Raising a lower bound a few operators at a time: 6 electrons in 6 orbitals of the triplet [CH]CNC

The triplet C₃H₇N (SMILES [CH]CNC, with its heavy atoms numbered from the left). Bond lengths in Å: C1–C2 1.45; C1–H5 1.07. We keep 6 electrons in 6 delocalized ROHF/6-31G* orbitals of the triplet, named by their main parts, and freeze the other 26. Filled in the mean field: 1 = σ(C1–C2) + σ(C1–H5), 2 = σ(C1–C2) − σ(C1–H5). Half filled: 3 = sp(C1), 4 = p(C1). Empty: 5 = σ*(C1–H5) + σ*(C1–C2), 6 = σ*(C1–H5) − σ*(C1–C2).

Let a_p and b_p remove an up and a down electron from orbital p, and E_pq = a_p†a_q + b_p†b_q. Then H = Σ h_pq E_pq + ½ Σ (pq|rs) (E_pq E_rs − δ_qr E_ps) is defined by these rounded integrals, with h_pq = h_qp and (pq|rs) = (qp|rs) = (rs|pq). Any others are set to zero. That can drop small repulsion integrals, apart from their mean field, which we add to h. With that and the rounding, this H is only a model of the active space. Energies are in millihartree.
h11 = −3306, h22 = −2985, h33 = −2676, h44 = −2667, h55 = −2151, h66 = −2111, h12 = −11, h13 = −28, h14 = 3, h15 = −350, h16 = 97, h23 = 17, h25 = 134, h26 = 337, h35 = 106, h36 = −15, h45 = 1, h56 = −20
(11|11) = 586, (11|22) = 531, (11|33) = 473, (11|44) = 501, (11|55) = 524, (11|66) = 540, (22|22) = 556, (22|33) = 453, (22|44) = 462, (22|55) = 521, (22|66) = 522, (33|33) = 595, (33|44) = 498, (33|55) = 423, (33|66) = 490, (44|44) = 546, (44|55) = 454, (44|66) = 480, (55|55) = 549, (55|66) = 499, (66|66) = 569
(12|12) = 151, (13|13) = 59, (14|14) = 73, (15|15) = 90, (16|16) = 58, (23|23) = 25, (24|24) = 21, (25|25) = 82, (26|26) = 103, (34|34) = 43, (35|35) = 22, (36|36) = 46, (45|45) = 36, (46|46) = 17, (56|56) = 103
(11|12) = 46, (11|13) = −35, (11|15) = 74, (11|16) = −17, (11|25) = −43, (11|26) = −52, (11|35) = −27, (11|36) = −11, (11|56) = −31, (22|12) = −35, (22|13) = −20, (22|15) = 36, (22|16) = −13, (22|26) = −41, (22|36) = 19, (22|56) = 36, (33|13) = 63, (33|15) = 70, (33|16) = −26, (33|23) = −14, (33|25) = −30, (33|26) = −108, (33|35) = −23, (33|56) = 12, (44|13) = 24, (44|15) = 97, (44|16) = −28, (44|25) = −34, (44|26) = −96, (44|35) = −20, (55|12) = −35, (55|13) = −47, (55|15) = 56, (55|16) = −18, (55|23) = 10, (55|26) = −16, (55|35) = −15, (55|36) = 19, (55|56) = 31, (66|12) = 39, (66|15) = 41, (66|16) = −11, (66|25) = −39, (66|26) = −64, (66|36) = −12, (66|56) = −21
(12|15) = −16, (12|23) = −15, (12|25) = −60, (12|36) = −58, (12|56) = −108, (13|26) = −39, (13|56) = 11, (14|34) = 31, (14|45) = 45, (15|16) = −21, (15|25) = −22, (15|26) = −69, (15|35) = −34, (15|36) = 10, (16|23) = −22, (16|25) = −40, (16|26) = 25, (16|56) = −27, (23|25) = 18, (23|36) = −11, (23|56) = 20, (24|46) = −13, (25|26) = 23, (25|35) = 15, (25|36) = 27, (25|56) = 64, (26|35) = 22, (26|56) = −12, (34|45) = 14, (35|56) = 10, (36|56) = 41

E₀ is the lowest energy of this finite-basis H for 6 electrons with total spin 1. ⟨H⟩ is linear in the moments γ_pq = ⟨E_pq⟩ and Γ(pq|rs) = ⟨E_pq E_rs⟩ − δ_qr γ_ps, the spin-free one- and two-electron reduced density matrices (RDMs). As H is real, we can take the state to be real, with γ_pq = γ_qp and Γ(pq|rs) = Γ(rs|pq) = Γ(qp|sr). Minimizing ⟨H⟩ over all values of the moments that meet a chosen set of necessary conditions is a semidefinite program, and gives a lower bound (the variational 2-RDM method, or bootstrap).

Our operators are the excitations E_pq, the triplet excitations M_pq = √6 b_p†a_q, the singlet pairs S_pq = b_q a_p + b_p a_q, the triplet pairs T_pq = √6 a_q a_p, the hole pairs S† and T†, and c_p = √2 a_p and c†. The square roots only clear fractions. Averaging a state over all directions of its spin leaves γ and Γ unchanged, so we always do so, for trial states too. Then γ and Γ determine the averages of our operators' products. Normal ordering gives
⟨E_pq†E_rs⟩ = δ_pr γ_qs + Γ(qp|rs)
⟨M_pq†M_rs⟩ = 3δ_pr γ_qs − Γ(qp|rs) − 2Γ(qs|rp)
⟨S_pq†S_rs⟩ = Γ(pr|qs) + Γ(ps|qr)
For holes, add 2δ_pq w_rs + 2δ_rs w_pq − δ_ps w_rq − δ_rq w_ps to each Γ(pq|rs), where w = δ − γ.

The N-representability conditions that we impose are:
- Sum rules, two for the number of electrons and one for the total spin: Σ γ_pp = 6, Σ_r Γ(pq|rr) = 5γ_pq and Σ Γ(pq|qp) = −10.
- Box bounds: 0 ≤ γ_pp ≤ 2, 0 ≤ Γ(pp|qq) ≤ 4, and any other γ is within ±1 and Γ within ±2.
- ⟨A†A⟩ ≥ 0 for each single operator A above.
- The square O†O has ⟨O†O⟩ ≥ 0 for every real combination O of the operators in a chosen basis, so that their moment matrix ⟨A†B⟩ is positive semidefinite. It has a block for each type of operator, and the constant 1 counts as type E. Complete blocks give the P (S, T), Q (S†, T†) and G (E, M) conditions.

This H is small enough to diagonalize, so we do that first. To make a trial state, we take the main kets of the exact lowest state, and optimize and round their amplitudes. This trial state, which we don't normalize, gives an upper bound. In its kets, pq creates the singlet pair a_p†b_q† + a_q†b_p†, pp creates a_p†b_p†, and a lone p creates a_p†.
ψ = 100|11 22 3 4⟩ − 5|11 55 3 4⟩ − 5|11 66 3 4⟩ − 4|22 45 1 3⟩ − 4|22 55 3 4⟩ − 2|11 33 4 5⟩ + 2|11 46 2 3⟩ + 2|11 56 2 4⟩ − 2|12 33 4 6⟩ − 2|12 56 3 4⟩ + 2|15 22 3 4⟩ − 2|22 55 1 4⟩ − 2|22 66 3 4⟩ − |11 23 4 6⟩ − |11 56 3 4⟩ − |12 55 3 4⟩ + |12 66 3 4⟩ + |15 26 3 4⟩
Its energy is U ≈ −10935.817, and its correlation energy, counted from its first ket, is 30. The orbitals hold 1.99, 1.98, 1.00, 1.00, 0.02 and 0.01 electrons. By the gap we mean U minus the lower bound, and by a gain or loss a rise or fall of the lower bound. We also solve with complete blocks beforehand, and use that bound and E₀ to judge our progress and decide when to stop.

We start with the operators that come nearest to annihilating ψ, those whose ⟨A†A⟩ in ψ is under 0.7 times its average over all states with this number and spin:
Block E: all but the constant, E11, E22, E31, E32, E41, E42, E51, E52, E53, E54, E61, E62, E63 and E64
Block M: all but M31, M32, M33, M34, M41, M42, M43, M44, M51, M52, M53, M54, M61, M62, M63 and M64
Block S: all but S11, S12, S13, S14, S22, S23 and S24
Block S†: all but S35†, S36†, S45†, S46†, S55†, S56† and S66†
Block T: all but T12, T13, T14, T23, T24 and T34
Block T†: all but T34†, T35†, T36†, T45†, T46† and T56†
Block c: c5, c6
Block c†: c1†, c2†
The bound is then −13398.

At each step we look for single operators or small groups that would rule out the current minimizer, and shortlist them, mainly by cheap estimates that use ψ. We try each candidate by solving again, and keep the one that raises the bound most per operator. Those that we show or work through are picked afterwards: the winner, and a sample that favours large gains and violations. Choices are made before rounding, and ties or very near ties are broken arbitrarily. Gains, losses and computed bounds follow from the rounded gaps, so a very small gain or loss shows as zero. Moments, matrix entries, weights and other diagnostics are each rounded from unrounded values, so they can disagree in the last digits, or show as zero when small. Numbers are computed in floating point unless they are called proved. Proved bounds are rounded outwards, and the windows between them come from the printed numbers, as do percentages. By the minimizer we mean the optimal moments, taken near their analytic centre if they aren't unique.

The dual solution is a certificate: it writes ⟨H⟩ as the bound plus nonnegative terms, such as weighted squares. A term's slack is its value in ψ, so the slacks add up to the gap and show where the bound, or ψ, falls short. In a tight certificate, an operator's square can therefore have a large weight only if the operator nearly annihilates ψ. A certificate's split into squares isn't unique, so squares that we quote in different places can come from different splits.

Step 1. The gap is 2462. We try 29 candidates.
The off-diagonal moments that lower the minimizer's energy most, relative to ψ, are Γ(15|26) = 2 (0.08 in ψ; coefficient −138 in ⟨H⟩, counting every term with this moment), Γ(26|26) = −2 (−0.10 in ψ; coefficient 103 in ⟨H⟩) and Γ(14|45) = −2 (−0.06 in ψ; coefficient 90 in ⟨H⟩).
As a check, we then solve for each operator not yet in block E, with these gains: the constant → 0; E11 → 0; E22 → 0; E31 → 153; E32 → 202; E41 → 172; E42 → 52; E51 → 765; E52 → 718; E53 → 280; E54 → 173; E61 → 528; E62 → 872; E63 → 189; E64 → 51.
And for each not yet in block M: M31 → 130; M32 → 342; M33 → 44; M34 → 0; M41 → 119; M42 → 47; M43 → 0; M44 → 227; M51 → 704; M52 → 985; M53 → 372; M54 → 123; M61 → 900; M62 → 895; M63 → 170; M64 → 46.
And for each not yet in block S: S11 → 370; S12 → 674; S13 → 135; S14 → 172; S22 → 518; S23 → 279; S24 → 52.
And for each not yet in block S†: S35† → 72; S36† → 218; S45† → 173; S46† → 51; S55† → 612; S56† → 661; S66† → 406.
The best of these is also the best of our candidates. We keep M52. The new certificate has M52 in the square of M16 − 0.4 M25 − 0.32 M36 + 0.19 M52 + …, with weight 186, and its cross terms with M52 supply all of the coefficient −138 of Γ(15|26) in ⟨H⟩.

Step 2. The gap is 1477. We try 25 candidates, and show 9.
Slack in each block or other part of the certificate, leaving out any that rounds to zero: box bounds 1436, E 6, M 24, S 3, S† 4, T 2, T† 2.
Terms with most slack, taking at most one from each block: 103(2 + Γ(26|26)) has 196; 90(2 + Γ(14|45)) has 174.
(a) The minimizer has Γ(26|26) = −2 (−0.10 in ψ; coefficient 103 in ⟨H⟩) and Γ(16|23) = 2 (0.02 in ψ; coefficient −44 in ⟨H⟩). For A = M13, B = M26 and C = M62,
⟨A†A⟩ = 3γ33 − 2Γ(11|33) − Γ(13|31) = 0.01
⟨A†B⟩ = −2Γ(12|63) − Γ(13|62) = 0.00, ⟨B†B⟩ = 3γ66 − 2Γ(22|66) − Γ(26|62) = 0.01
⟨A†C⟩ = −Γ(13|26) − 2Γ(16|23) = −6, ⟨B†C⟩ = −3Γ(26|26) = 6, ⟨C†C⟩ = 3γ22 − 2Γ(22|66) − Γ(26|62) = 5.83
So O = A − B + C has ⟨O†O⟩ = −18, against 5.3 in ψ.
Adding M62 would constrain Γ(26|26), Γ(13|26), Γ(16|26), Γ(16|23) and 2 more, whose box-bound terms have slack 196 + 154 + 99 + 87 + 85 = 621. It gains 501.
(b) The minimizer has Γ(13|26) = 2 (0.02 in ψ; coefficient −78 in ⟨H⟩), Γ(16|23) = 2 (0.02 in ψ; coefficient −44 in ⟨H⟩), Γ(11|22) = 3.90, Γ(12|21) = −1.94, Γ(33|66) = 0.02 and Γ(36|63) = −0.01. For O = S36 − 0.8 S12,
⟨O†O⟩ = [Γ(33|66) + Γ(36|63)] + 0.64[Γ(11|22) + Γ(12|21)] − 1.6[Γ(13|26) + Γ(16|23)] = 0.01 + 1.25 − 6.40 = −5.14, against 1.2 in ψ.
Adding S12 would constrain Γ(13|26), Γ(16|26), Γ(16|23) and Γ(16|25), whose box-bound terms have slack 154 + 99 + 87 + 22 = 362. It gains 292.
(c) The minimizer has Γ(16|26) = −2 (−0.02 in ψ; coefficient 50 in ⟨H⟩) and Γ(13|26) = 2 (0.02 in ψ; coefficient −78 in ⟨H⟩). For A = M23, B = M26 and C = M61,
⟨A†A⟩ = 3γ33 − 2Γ(22|33) − Γ(23|32) = 0.04
⟨A†B⟩ = 3γ36 − 2Γ(22|36) − Γ(23|62) = 0.02, ⟨B†B⟩ = 3γ66 − 2Γ(22|66) − Γ(26|62) = 0.01
⟨A†C⟩ = −2Γ(13|26) − Γ(16|23) = −6, ⟨B†C⟩ = −3Γ(16|26) = 6, ⟨C†C⟩ = 3γ11 − 2Γ(11|66) − Γ(16|61) = 5.90
So O = A − B + C has ⟨O†O⟩ = −18, against 5.8 in ψ.
Adding M61 would constrain Γ(13|26), Γ(16|16), Γ(16|26), Γ(16|23) and 3 more, whose box-bound terms have slack 154 + 114 + 99 + 87 + 146 = 600. It gains 523.
Gains from other candidates: E32 → 125; E51 → 414; E62 → 471; S14 → 160; S45† → 163; S66† → 393.
We keep M61.

Step 3. The gap is 954. We try 27 candidates, and show 10.
Terms with most slack: 103(2 + Γ(26|26)) has 196; 90(2 + Γ(14|45)) has 174; 90(2 + Γ(15|15)) has 173.
(a) The minimizer has Γ(26|26) = −2 (−0.10 in ψ; coefficient 103 in ⟨H⟩), γ22 = 1.87, γ66 = 0.03, Γ(22|66) = 0.03 and Γ(26|62) = −0.02. For O = M26 − 0.6 M62,
⟨O†O⟩ = [3γ66 − 2Γ(22|66) − Γ(26|62)] + 0.36[3γ22 − 2Γ(22|66) − Γ(26|62)] + 3.6Γ(26|26) = 0.05 + 2.01 − 7.20 = −5.14, against 1.8 in ψ.
Adding M62 would constrain Γ(26|26), Γ(25|36), Γ(16|25) and Γ(16|23), whose box-bound terms have slack 196 + 63 + 22 + 10 = 291. It gains 286.
(b) The minimizer has Γ(15|35) = 2 (0.02 in ψ; coefficient −68 in ⟨H⟩) and Γ(15|15) = −2 (−0.08 in ψ; coefficient 90 in ⟨H⟩). For A = M15, B = M35 and C = M51,
⟨A†A⟩ = 3γ55 − 2Γ(11|55) − Γ(15|51) = 0.05
⟨A†B⟩ = −2Γ(13|55) − Γ(15|53) = −0.02, ⟨B†B⟩ = 3γ55 − 2Γ(33|55) − Γ(35|53) = 0.04
⟨A†C⟩ = −3Γ(15|15) = 6, ⟨B†C⟩ = −3Γ(15|35) = −6, ⟨C†C⟩ = 3γ11 − 2Γ(11|55) − Γ(15|51) = 5.84
So O = A − B − C has ⟨O†O⟩ = −18, against 5.4 in ψ.
Adding M51 would constrain Γ(15|15), Γ(15|35), Γ(16|25) and Γ(16|35), whose box-bound terms have slack 173 + 135 + 22 + 20 = 350. It gains 335.
(c) The minimizer has Γ(15|35) = 2 (0.02 in ψ; coefficient −68 in ⟨H⟩), Γ(15|15) = −2 (−0.08 in ψ; coefficient 90 in ⟨H⟩), γ11 = 1.98, γ55 = 0.05, Γ(15|51) = −0.03, Γ(15|53) = −0.01 and Γ(35|53) = −0.03. For O = E15 − E35 + E51,
⟨O†O⟩ = [γ55 + Γ(15|51)] + [γ55 + Γ(35|53)] + [γ11 + Γ(15|51)] − 2Γ(15|53) + 2Γ(15|15) − 2Γ(15|35) = 0.02 + 0.02 + 1.95 + 0.02 − 4.00 − 4.00 = −5.99, against 1.8 in ψ.
Adding E51 would constrain Γ(15|15) and Γ(15|35), whose box-bound terms have slack 173 + 135 = 308. It gains 315.
Gains from other candidates: E41 → 156; E53 → 180; M44 → 219; S13 → 144; S36† → 59; S55† → 298; T12 and T13 → 45.
We keep M51.

Step 4. The gap is 619. We try 24 candidates, and show 11.
Slack by part: box bounds 538, E 6, M 67, S 3, S† 4, T 1.
Terms with most slack: 103(2 + Γ(26|26)) has 196; 90(2 + Γ(14|45)) has 174; 32(2 + Γ(25|36)) has 63.
(a) The minimizer has Γ(26|26) = −2 (−0.10 in ψ; coefficient 103 in ⟨H⟩), γ22 = 1.85, γ66 = 0.04, Γ(22|66) = 0.04 and Γ(26|62) = −0.03. For O = M26 − 0.6 M62,
⟨O†O⟩ = [3γ66 − 2Γ(22|66) − Γ(26|62)] + 0.36[3γ22 − 2Γ(22|66) − Γ(26|62)] + 3.6Γ(26|26) = 0.07 + 1.98 − 7.20 = −5.15, against 1.8 in ψ.
Adding M62 would constrain Γ(26|26), Γ(25|36) and Γ(16|23), whose box-bound terms have slack 196 + 63 + 10 = 269. It gains 261.
(b) The minimizer has Γ(14|45) = −2 (−0.06 in ψ; coefficient 90 in ⟨H⟩), γ44 = 0.98, γ55 = 0.07, Γ(11|55) = 0.08, Γ(15|44) = −0.07, Γ(15|51) = −0.04 and Γ(44|44) = 0.00. For O = M15 − 0.7 M44,
⟨O†O⟩ = [3γ55 − 2Γ(11|55) − Γ(15|51)] + 0.49[3γ44 − 3Γ(44|44)] + 1.4[2Γ(14|45) + Γ(15|44)] = 0.09 + 1.44 − 5.70 = −4.17, against 1.3 in ψ.
Adding M44 would constrain Γ(14|45) and Γ(24|46), whose box-bound terms have slack 174 + 51 = 225. It gains 220.
(c) For O = E26 + 0.6 E62,
⟨O†O⟩ = [γ66 + Γ(26|62)] + 0.36[γ22 + Γ(26|62)] + 1.2Γ(26|26) = 0.01 + 0.66 − 2.40 = −1.73, against 0.60 in ψ.
Adding E62 would constrain Γ(26|26), whose box-bound term has slack 196. It gains 219.
Gains from other candidates: E32 → 53; E41 → 152; E51 → 11; E52 → 63; E54 → 161; S14 → 150; S22 → 185; S45† → 162.
We keep M62.

Step 5. The gap is 358. We try 24 candidates, and show 12.
Slack by part: box bounds 269, E 6, M 75, S 3, S† 3, T 1, T† 1.
(a) The minimizer has Γ(24|46) = 2 (0.03 in ψ; coefficient −26 in ⟨H⟩). For A = S24† and B = S46†,
⟨A†A⟩ = 2 − γ22 − γ44 + Γ(22|44) + Γ(24|42) = 0.03
⟨A†B⟩ = −γ26 + Γ(24|46) + Γ(26|44) = 2.00, ⟨B†B⟩ = 2 − γ44 − γ66 + Γ(44|66) + Γ(46|64) = 0.98
So O = A − 0.8B has ⟨O†O⟩ = −2.5, against 0.59 in ψ.
Adding S46† would constrain Γ(24|46), whose box-bound term has slack 51. It gains 45.
(b) The minimizer has Γ(14|45) = −2 (−0.06 in ψ; coefficient 90 in ⟨H⟩), Γ(11|44) = 1.94, Γ(14|41) = −0.98, Γ(15|44) = −0.10, Γ(44|55) = 0.12 and Γ(45|54) = −0.07. For O = S45 + 0.8 S14,
⟨O†O⟩ = [Γ(44|55) + Γ(45|54)] + 0.64[Γ(11|44) + Γ(14|41)] + 1.6[Γ(14|45) + Γ(15|44)] = 0.05 + 0.61 − 3.36 = −2.70, against 0.55 in ψ.
Adding S14 would constrain Γ(14|45), whose box-bound term has slack 174. It gains 150.
(c) The minimizer has Γ(24|46) = 2 (0.03 in ψ; coefficient −26 in ⟨H⟩) and Γ(14|45) = −2 (−0.06 in ψ; coefficient 90 in ⟨H⟩). For A = M44, B = M15 and C = M26,
⟨A†A⟩ = 3γ44 − 3Γ(44|44) = 2.93
⟨A†B⟩ = −2Γ(14|45) − Γ(15|44) = 4.10, ⟨B†B⟩ = 3γ55 − 2Γ(11|55) − Γ(15|51) = 0.13
⟨A†C⟩ = −2Γ(24|46) − Γ(26|44) = −3.98, ⟨B†C⟩ = −2Γ(12|65) − Γ(15|62) = 0.01, ⟨C†C⟩ = 3γ66 − 2Γ(22|66) − Γ(26|62) = 0.13
So O = A − 0.9B + 0.9C has ⟨O†O⟩ = −11, against 2.7 in ψ.
Adding M44 would constrain Γ(14|45) and Γ(24|46), whose box-bound terms have slack 174 + 51 = 225. It gains 218.
Gains from other candidates: E41 → 151; E42 → 47; M33 → 44; M54 → 97; M63 → 36; S24 → 46; S45† → 160; T23 → 32; T24 → 35.
We keep M44, which flips the spin in p(C1).

In tables, O combines the new operators, and perhaps some already in the basis, so that its square has a negative average at the minimizer.

Step 6. The gap is 139.7. We try 24 candidates, and show 6.
Slack by part: box bounds 43, E 4, M 84, S 3, S† 4, T 1, T† 1.
Terms with most slack: 22(2 − Γ(23|36)) has 44; the square of M23 + 0.82 M25 − 0.55 M16 + 0.5 M15 + … with weight 47 has 38.
Off the diagonal, the energy is lowered most by Γ(15|26) = 0.64 (0.08 in ψ; coefficient −138 in ⟨H⟩), Γ(13|26) = 0.74 (0.02 in ψ; coefficient −78 in ⟨H⟩), Γ(23|36) = 2 (0.02 in ψ; coefficient −22 in ⟨H⟩) and Γ(26|26) = −0.29 (−0.10 in ψ; coefficient 103 in ⟨H⟩).
add | O | ⟨O†O⟩ | in ψ | gain
E32 | E36 − 0.8 E32 | −2.6 | 0.59 | 44.6
M32 | M36 + 0.6 M32 | −1.6 | 1.1 | 54.6
M33 | M26 + 0.8 M33 | −4.7 | 1.9 | 43.7
S23 | S36 − 0.8 S23 | −2.6 | 0.59 | 43.3
S36† | S23† − 0.8 S36† | −2.7 | 0.61 | 49.6
T12 | T36 + 0.9 T56 − 0.3 T12 | −0.53 | 0.52 | 10.4
We keep M32.

If a square averages to −v at the minimizer, forcing it up to zero should raise the bound by about kv²/2, where k is its stiffness. A new operator often gains more than that, since it allows other squares too. One extra solve gives the stiffness of every square: 1/k = gᵀ(∇²Φ)⁻¹g, where g is the gradient of that average with respect to the independent moments, and Φ = −μ Σ log det is the interior-point solver's barrier, summed over the blocks and scalar inequalities, at the central path's point with μ = gap/200. These estimates can be a poor guide, so we leave them out at steps where box bounds account for much of the gap.

Step 7. The gap is 85.1. We try 26 candidates, and show 10.
Slack by part: E 4, M 73, S 4, S† 2, T 1, T† 1.
Off the diagonal, the energy is lowered most by Γ(15|26) = 0.69 (0.08 in ψ; coefficient −138 in ⟨H⟩), Γ(14|45) = −0.31 (−0.06 in ψ; coefficient 90 in ⟨H⟩), Γ(26|26) = −0.29 (−0.10 in ψ; coefficient 103 in ⟨H⟩) and Γ(15|35) = 0.27 (0.02 in ψ; coefficient −68 in ⟨H⟩).
add | lowest eigenvector of the enlarged matrix | eigenvalue −v | eigenvector's square in ψ | k | kv²/2 | gain
E51 | 0.8 E26 − 0.3 E51 − 0.3 E36 + 0.3 E35 + … | −0.28 | 0.19 | 320 | 13 | 17.6
E51, E62 | 0.6 E26 − 0.5 E15 − 0.3 E51 + 0.3 E62 + … | −0.42 | 0.22 | 220 | 19 | 28.0
E61 | 0.8 E25 − 0.5 E35 + 0.2 E61 − 0.2 E15 + … | −0.078 | 0.12 | 460 | 1.4 | 3.6
E62 | 0.8 E15 − 0.4 E26 − 0.3 E62 + 0.3 E13 + … | −0.25 | 0.17 | 300 | 9.4 | 17.0
M33 | 0.9 M26 + 0.3 M33 + 0.2 M15 − 0.1 M25 + … | −0.30 | 0.31 | 3.6 | 0.2 | 7.2
M53 | 0.8 M15 − 0.4 M26 + 0.3 M53 − 0.3 M16 + … | −0.28 | 0.28 | 30 | 1.2 | 13.9
S23 | 0.8 S36 − 0.4 S23 − 0.4 S56 − 0.09 S33 + … | −0.28 | 0.15 | 100 | 3.9 | 8.0
S56† | 0.7 S12† − 0.4 S22† − 0.4 S23† − 0.2 S56† + … | −0.077 | 0.051 | 1300 | 3.9 | 5.7
T12 | 0.9 T56 + 0.2 T36 − 0.2 T12 + 0.2 T26 + … | −0.12 | 0.20 | 220 | 1.6 | 3.0
T56† | 0.9 T12† − 0.3 T13† − 0.2 T56† + 0.2 T16† + … | −0.15 | 0.22 | 190 | 2.1 | 3.7
We keep E51.

Step 8. The gap is 67.5. We try 29 candidates, and show 7.
(a) The minimizer has Γ(15|35) = 0.23 (0.02 in ψ; coefficient −68 in ⟨H⟩) and Γ(14|45) = −0.32 (−0.06 in ψ; coefficient 90 in ⟨H⟩). For A = M15, B = M44 and C = M53,
⟨A†A⟩ = 3γ55 − 2Γ(11|55) − Γ(15|51) = 0.19
⟨A†B⟩ = −2Γ(14|45) − Γ(15|44) = 0.64, ⟨B†B⟩ = 3γ44 − 3Γ(44|44) = 2.98
⟨A†C⟩ = −3Γ(15|35) = −0.69, ⟨B†C⟩ = −2Γ(34|45) − Γ(35|44) = 0.06, ⟨C†C⟩ = 3γ33 − 2Γ(33|55) − Γ(35|53) = 2.91
So O = A − 0.2B + 0.2C has ⟨O†O⟩ = −0.11, against 0.18 in ψ.
Adding M53 would give the enlarged matrix the lowest eigenvalue −0.20, whose eigenvector's square has stiffness 34, which suggests a gain of 0.7. It gains 9.8.
(b) The minimizer has Γ(15|26) = 0.30 (0.08 in ψ; coefficient −138 in ⟨H⟩) and Γ(26|26) = −0.29 (−0.10 in ψ; coefficient 103 in ⟨H⟩). For A = E26, B = E15, C = E62 and D = E51,
⟨A†A⟩ = γ66 + Γ(26|62) = 0.055
⟨A†B⟩ = Γ(15|62) = −0.018, ⟨B†B⟩ = γ55 + Γ(15|51) = 0.06
⟨A†C⟩ = Γ(26|26) = −0.29, ⟨B†C⟩ = Γ(15|26) = 0.30, ⟨C†C⟩ = γ22 + Γ(26|62) = 1.93
⟨A†D⟩ = Γ(15|26) = 0.30, ⟨B†D⟩ = Γ(15|15) = −0.20, ⟨C†D⟩ = Γ(15|62) = −0.02, ⟨D†D⟩ = γ11 + Γ(15|51) = 1.92
So O = A − 0.8B + 0.3C − 0.2D has ⟨O†O⟩ = −0.13, against 0.13 in ψ.
Adding E62 would give eigenvalue −0.13 and stiffness 380, so we expect 3.2. It gains 10.4.
Gains from other candidates: E11 → 7.3; M63 → 4.1; S23 → 4.9; S55† → 4.9; S56† → 1.6.
We keep E62.

Step 9. The gap is 57.1. We try 25 candidates, and show 9.
Slack by part: E 10, M 42, S 3, S† 2.
Terms with most slack: the square of M15 − 0.87 M35 − 0.86 M26 − 0.36 M25 + … with weight 53 has 15; the square of E26 − 0.55 E15 + 0.52 E35 − 0.38 E36 + … with weight 78 has 5.
(a) The minimizer has Γ(22|22) = 1.899 (1.98 in ψ), Γ(25|25) = −0.23 (−0.10 in ψ; coefficient 82 in ⟨H⟩), Γ(11|11) = 1.907 (1.98 in ψ), γ11 = 1.940, γ22 = 1.943, γ55 = 0.07, Γ(12|12) = −0.010, Γ(15|15) = −0.19 and Γ(55|55) = 0.02. For O = S22† + 0.7 S11† + 0.2 S55†,
⟨O†O⟩ = [4 − 4γ22 + 2Γ(22|22)] + 0.49[4 − 4γ11 + 2Γ(11|11)] + 0.04[4 − 4γ55 + 2Γ(55|55)] + 2.8Γ(12|12) + 0.8Γ(25|25) + 0.56Γ(15|15) = 0.026 + 0.026 + 0.150 − 0.028 − 0.184 − 0.106 = −0.116, against 0.078 in ψ.
Adding S55† would give eigenvalue −0.13 and stiffness 500, so we expect 4.2. It gains 4.3.
(b) The minimizer has Γ(15|35) = 0.22 (0.02 in ψ; coefficient −68 in ⟨H⟩) and Γ(14|45) = −0.31 (−0.06 in ψ; coefficient 90 in ⟨H⟩). For A = M15, B = M26, C = M53 and D = M44,
⟨A†A⟩ = 3γ55 − 2Γ(11|55) − Γ(15|51) = 0.17
⟨A†B⟩ = −2Γ(12|65) − Γ(15|62) = −0.03, ⟨B†B⟩ = 3γ66 − 2Γ(22|66) − Γ(26|62) = 0.10
⟨A†C⟩ = −3Γ(15|35) = −0.66, ⟨B†C⟩ = −2Γ(25|36) − Γ(26|35) = 0.46, ⟨C†C⟩ = 3γ33 − 2Γ(33|55) − Γ(35|53) = 2.93
⟨A†D⟩ = −2Γ(14|45) − Γ(15|44) = 0.62, ⟨B†D⟩ = −2Γ(24|46) − Γ(26|44) = −0.17, ⟨C†D⟩ = −2Γ(34|45) − Γ(35|44) = 0.06, ⟨D†D⟩ = 3γ44 − 3Γ(44|44) = 2.98
So O = A − 0.6B + 0.3C − 0.2D has ⟨O†O⟩ = −0.23, against 0.31 in ψ.
Adding M53 would give eigenvalue −0.21 and stiffness 77, so we expect 1.7. It gains 10.6.
Gains from other candidates: E11 → 5.7; E54 → 5.7; S11 → 1.3; S13 → 1.9; S23 → 5.6; S45† → 3.2; S66† → 2.5.
We keep M53.

Step 10. The gap is 46.5. We try 24 candidates, and show 8.
(a) The minimizer has Γ(33|44) = 0.87 (1.00 in ψ), γ33 = 1.015, γ44 = 0.990, Γ(33|33) = 0.07 and Γ(44|44) = 0.00. For O = E44 + 0.8 E33 − 1.7,
⟨O†O⟩ = [γ44 + Γ(44|44)] + 0.64[γ33 + Γ(33|33)] + 2.89 + 1.6Γ(33|44) − 3.4γ44 − 2.72γ33 = 0.990 + 0.694 + 2.890 + 1.392 − 3.366 − 2.761 = −0.161, against 0.012 in ψ.
Adding the constant would give eigenvalue −0.056 and stiffness 2100, so we expect 3.3. It gains 7.6.
(b) The minimizer has Γ(23|36) = 0.48 (0.02 in ψ; coefficient −22 in ⟨H⟩). For A = S23† and B = S36†,
⟨A†A⟩ = 2 − γ22 − γ33 + Γ(22|33) + Γ(23|32) = 0.05
⟨A†B⟩ = −γ26 + Γ(23|36) + Γ(26|33) = 0.48, ⟨B†B⟩ = 2 − γ33 − γ66 + Γ(33|66) + Γ(36|63) = 0.94
So O = A − 0.4B has ⟨O†O⟩ = −0.18, against 0.15 in ψ.
Adding S36† would give eigenvalue −0.20 and stiffness 160, so we expect 3.2. It gains 6.2.
Gains from other candidates: E11 → 7.4; E22 → 7.3; E32 → 5.3; M33 → 5.3; S23 → 4.5; S55† → 3.0.
We keep the constant.

Step 11. The gap is 38.9. We try 24 candidates.
Terms with most slack: the square of M15 − 0.75 M16 − 0.67 M36 − 0.46 M26 + … with weight 64 has 10; the square of E26 − 0.62 E15 + 0.33 E16 + 0.33 + … with weight 102 has 2.6.
Off the diagonal, the energy is lowered most by Γ(14|45) = −0.24 (−0.06 in ψ; coefficient 90 in ⟨H⟩), Γ(26|26) = −0.19 (−0.10 in ψ; coefficient 103 in ⟨H⟩) and Γ(23|36) = 0.46 (0.02 in ψ; coefficient −22 in ⟨H⟩).
As a check, we then solve for each operator not yet in block E, with these gains: E11 → 2.4; E22 → 2.4; E31 → 0.4; E32 → 5.6; E41 → 3.1; E42 → 0.0; E52 → 1.1; E53 → 0.7; E54 → 3.8; E61 → 1.1; E63 → 4.8; E64 → 0.0.
And for each not yet in block M: M31 → 1.7; M33 → 5.9; M34 → 0.0; M41 → 0.0; M42 → 0.0; M43 → 0.0; M54 → 0.0; M63 → 2.3; M64 → 0.0.
And for each not yet in block S: S11 → 0.9; S12 → 1.8; S13 → 0.2; S14 → 1.9; S22 → 1.4; S23 → 5.0; S24 → 0.1.
And for each not yet in block S†: S35† → 0.5; S36† → 7.4; S45† → 2.8; S46† → 0.0; S55† → 2.0; S56† → 0.4; S66† → 1.5.
And for each not yet in block T: T12 → 0.0; T13 → 0.0; T14 → 0.0; T23 → 1.0; T24 → 0.0; T34 → 0.0.
The best of these is also the best of our candidates. We keep S36†.

Step 12. The gap is 31.5. We try 29 candidates, and show 7.
add | eigenvector | −v | in ψ | k | kv²/2 | gain
E41 | 0.7 E45 + 0.5 E35 − 0.4 E23 + 0.3 E41 + … | −0.094 | 0.070 | 15 | 0.1 | 2.9
E54 | 0.9 E14 + 0.3 E24 + 0.2 E54 − 0.2 E36 + … | −0.057 | 0.037 | 230 | 0.4 | 3.4
S13, S14 | 0.9 S45 + 0.2 S66 + 0.2 S14 + 0.2 S44 + … | −0.088 | 0.064 | 12 | <0.1 | 1.9
S22 | 0.7 S66 + 0.5 S55 + 0.4 S33 + 0.1 S22 + … | −0.057 | 0.024 | 1100 | 1.8 | 1.6
S45† | 0.7 S14† + 0.5 S13† + 0.3 S45† + 0.2 S24† + … | −0.083 | 0.057 | 21 | 0.1 | 2.5
S55† | 0.7 S22† + 0.6 S11† + 0.3 S44† + 0.1 S55† + … | −0.059 | 0.028 | 1200 | 2.1 | 2.1
S56† | 0.8 S23† − 0.3 S11† + 0.3 S22† + 0.08 S56† + … | −0.0075 | 0.020 | 2600 | 0.1 | 0.2
We keep E54. The new certificate has E54 in the square of E14 + 0.64 E45 + 0.2 E24 + 0.19 E54 + …, with weight 79, and its cross terms with E54 supply 30 of the coefficient 90 of Γ(14|45) in ⟨H⟩.

Step 13. The gap is 28.05. We try 26 candidates, and show 7.
Terms with most slack: the square of M15 − 0.79 M26 − 0.34 M16 − 0.18 M25 + … with weight 105 has 6; the square of S12† + 0.92 S23† − 0.64 S15† − 0.35 S22† + … with weight 37 has 2.8.
Off the diagonal, the energy is lowered most by Γ(14|45) = −0.17 (−0.06 in ψ; coefficient 90 in ⟨H⟩), Γ(26|26) = −0.19 (−0.10 in ψ; coefficient 103 in ⟨H⟩) and Γ(13|26) = 0.13 (0.02 in ψ; coefficient −78 in ⟨H⟩).
add | eigenvector | −v | in ψ | k | kv²/2 | gain
E22 | 0.5 E22 − 0.4 E44 + 0.4 E66 − 0.3 + … | −0.013 | 0.0041 | 3700 | 0.31 | 1.93
E41 | 0.8 E45 − 0.4 E23 + 0.2 E35 + 0.2 E41 + … | −0.053 | 0.040 | 50 | 0.07 | 2.06
M33 | 0.9 M26 + 0.2 M25 + 0.2 M16 + 0.1 M33 + … | −0.033 | 0.053 | 510 | 0.28 | 1.01
M63 | 0.6 M25 − 0.5 M23 + 0.4 M36 − 0.1 M63 + … | −0.036 | 0.076 | 260 | 0.17 | 0.71
S23 | 0.8 S36 − 0.4 S56 − 0.2 S23 − 0.1 S55 + … | −0.040 | 0.031 | 260 | 0.21 | 0.62
S55† | 0.7 S22† + 0.5 S11† + 0.3 S44† + 0.1 S55† + … | −0.053 | 0.025 | 1300 | 1.8 | 1.85
S55†, S66† | 0.8 S22† + 0.5 S11† + 0.2 S44† + 0.1 S33† + … | −0.10 | 0.031 | 620 | 3.1 | 3.95
We keep E41.

Step 14. The gap is 25.99. We try 26 candidates, and show 8.
Slack by part: E 7.7, M 11.8, S 1.7, S† 4.0, T 0.2, T† 0.6.
(a) The minimizer has Γ(22|22) = 1.938 (1.98 in ψ), Γ(26|26) = −0.18 (−0.10 in ψ; coefficient 103 in ⟨H⟩), Γ(25|25) = −0.18 (−0.10 in ψ; coefficient 82 in ⟨H⟩), γ22 = 1.965, γ55 = 0.03, γ66 = 0.03, Γ(55|55) = 0.02, Γ(56|56) = 0.01 and Γ(66|66) = 0.02. For O = S22† + 0.1 S55† + 0.1 S66†,
⟨O†O⟩ = [4 − 4γ22 + 2Γ(22|22)] + 0.01[4 − 4γ55 + 2Γ(55|55)] + 0.01[4 − 4γ66 + 2Γ(66|66)] + 0.4Γ(25|25) + 0.4Γ(26|26) + 0.04Γ(56|56) = 0.016 + 0.039 + 0.039 − 0.072 − 0.072 + 0.000 = −0.050, against 0.023 in ψ.
Adding S55† and S66† would give eigenvalue −0.10 and stiffness 670, so we expect 3.4. They gain 3.76, and separately they gain 1.68 and 1.29.
(b) The minimizer has Γ(15|15) = −0.17 (−0.08 in ψ; coefficient 90 in ⟨H⟩) and Γ(14|45) = −0.15 (−0.06 in ψ; coefficient 90 in ⟨H⟩). For A = M15, B = M44, C = M51 and D = M31,
⟨A†A⟩ = 3γ55 − 2Γ(11|55) − Γ(15|51) = 0.0765
⟨A†B⟩ = −2Γ(14|45) − Γ(15|44) = 0.301, ⟨B†B⟩ = 3γ44 − 3Γ(44|44) = 2.97
⟨A†C⟩ = −3Γ(15|15) = 0.502, ⟨B†C⟩ = −2Γ(14|45) − Γ(15|44) = 0.30, ⟨C†C⟩ = 3γ11 − 2Γ(11|55) − Γ(15|51) = 5.89
⟨A†D⟩ = −3Γ(13|15) = −0.188, ⟨B†D⟩ = −Γ(13|44) − 2Γ(14|43) = 0.00, ⟨C†D⟩ = −2Γ(11|35) − Γ(13|51) = 0.03, ⟨D†D⟩ = 3γ11 − 2Γ(11|33) − Γ(13|31) = 2.91
So O = A − 0.1B − 0.08C + 0.07D has ⟨O†O⟩ = −0.0042, against 0.040 in ψ.
Adding M31 would give eigenvalue −0.019 and stiffness 990, so we expect 0.18. It gains 0.54.
Gains from other candidates: E22 → 1.80; E52 → 1.41; M63 → 0.71; S11 and S22 → 2.41; S55† → 1.68; S66† → 1.29.
We keep S55† and S66†. To see why S22† and S66† go together, note that S22†|11 66 3 4⟩ = S66†|11 22 3 4⟩. These kets have amplitudes −5 and 100 in ψ, so they cancel in S22† + 0.05 S66†. Its square averages to 0.012 in ψ, against 0.022 for S22† alone.

Step 15. The gap is 22.23. We try 28 candidates, and show 8.
add | eigenvector | −v | in ψ | k | kv²/2 | gain
E11 | 0.4 E55 + 0.4 E11 − 0.3 E65 − 0.3 + … | −0.0053 | 0.0053 | 14000 | 0.20 | 1.14
E22 | 0.4 E66 + 0.4 E22 − 0.4 E44 + 0.3 E56 + … | −0.0066 | 0.0050 | 6800 | 0.15 | 1.14
E52 | 0.7 E25 + 0.4 E36 − 0.3 E15 + 0.09 E52 + … | −0.011 | 0.0081 | 5300 | 0.32 | 1.09
M33 | 0.9 M26 + 0.3 M25 − 0.2 M55 + 0.1 M33 + … | −0.035 | 0.050 | 450 | 0.28 | 0.87
S11, S22 | 0.7 S55 + 0.6 S66 + 0.3 S33 − 0.2 S35 + … | −0.037 | 0.0083 | 1000 | 0.68 | 0.93
S14 | 0.7 S45 + 0.4 S44 − 0.3 S36 + 0.1 S14 + … | −0.0023 | 0.013 | 1300 | <0.01 | 0.01
S35† | 0.8 S11† + 0.4 S23† + 0.3 S44† − 0.1 S35† + … | −0.015 | 0.029 | 540 | 0.06 | 0.20
T12, T13 | 0.7 T26 − 0.5 T15 + 0.5 T16 − 0.3 T36 + … | −0.00062 | 0.0077 | 8400 | <0.01 | 0.02
We keep E11.

With 16 operators added, the bound is −10956.91 and the gap is 21.09. We stop here to keep the program small.

To judge what completing one block would gain, we can add up kv²/2 over the negative eigenvectors that it would have at the last minimizer:
block | lowest eigenvalue | Σ kv²/2 | gain
E | −0.042 | 0.70 | 4.88
M | −0.053 | 0.28 | 1.67
S | −0.050 | 0.70 | 2.29
S† | −0.026 | 0.14 | 0.64
T | −0.00092 | <0.01 | 0.03
T† | −0.0030 | <0.01 | 0.00
Completing every block, which gives all of P, Q and G, would leave a gap of 14.48. Adding the T1 and T2 conditions as well, ⟨O†O + OO†⟩ ≥ 0 for every cubic O, would leave 2.967.

To see which of the first 14 choices still matter, we take each out of the final basis in turn:
operators | gain when added | loss if removed now
M52 | 985 | 14.9
M61 | 523 | 8.48
M51 | 335 | 7.32
M62 | 261 | 10.6
M44 | 218 | 56.5
M32 | 54.6 | 5.44
E51 | 17.6 | 6.37
E62 | 10.4 | 9.9
M53 | 10.6 | 12.0
1 | 7.6 | 1.44
S36† | 7.4 | 7.08
E54 | 3.4 | 2.57
E41 | 2.06 | 1.67
S55†, S66† | 3.76 | 3.10

The sum-of-squares certificate for the conditions that we chose, rounded to rational numbers and verified in exact arithmetic, proves E₀ ≥ −10956.91. These are some of its main squares:
weight | operator | slack
142 | E12 − 0.84 E56 − 0.52 E65 − 0.92 + … | 0.8
122 | M15 − 0.59 M26 − 0.17 M35 − 0.16 M25 + … | 2.8
106 | M16 − 0.65 M25 + 0.14 M26 − 0.11 M36 + … | 1.8
101 | E15 − 0.79 E26 − 0.59 E16 − 0.77 + … | 1.9
54 | M26 + 0.53 M25 − 0.22 M55 + 0.14 M35 + … | 1.5
49 | S22† + 0.55 S11† + 0.23 S25† + 0.22 S13† + … | 0.7
Since E12 puts an electron into the nearly full orbital 1, it nearly annihilates ψ, and its square averages to only 0.014 there.
Since M15 puts an electron into the nearly full orbital 1, it nearly annihilates ψ, and its square averages to only 0.018 there.

With the trial state, we have proved −10956.91 ≤ E₀ ≤ −10935.81, a window of 21.10, or 70% of ψ's correlation energy. Our earlier diagonalization gave E₀ ≈ −10937.74, so the lower bound is off by 19.17 and the upper by 1.93.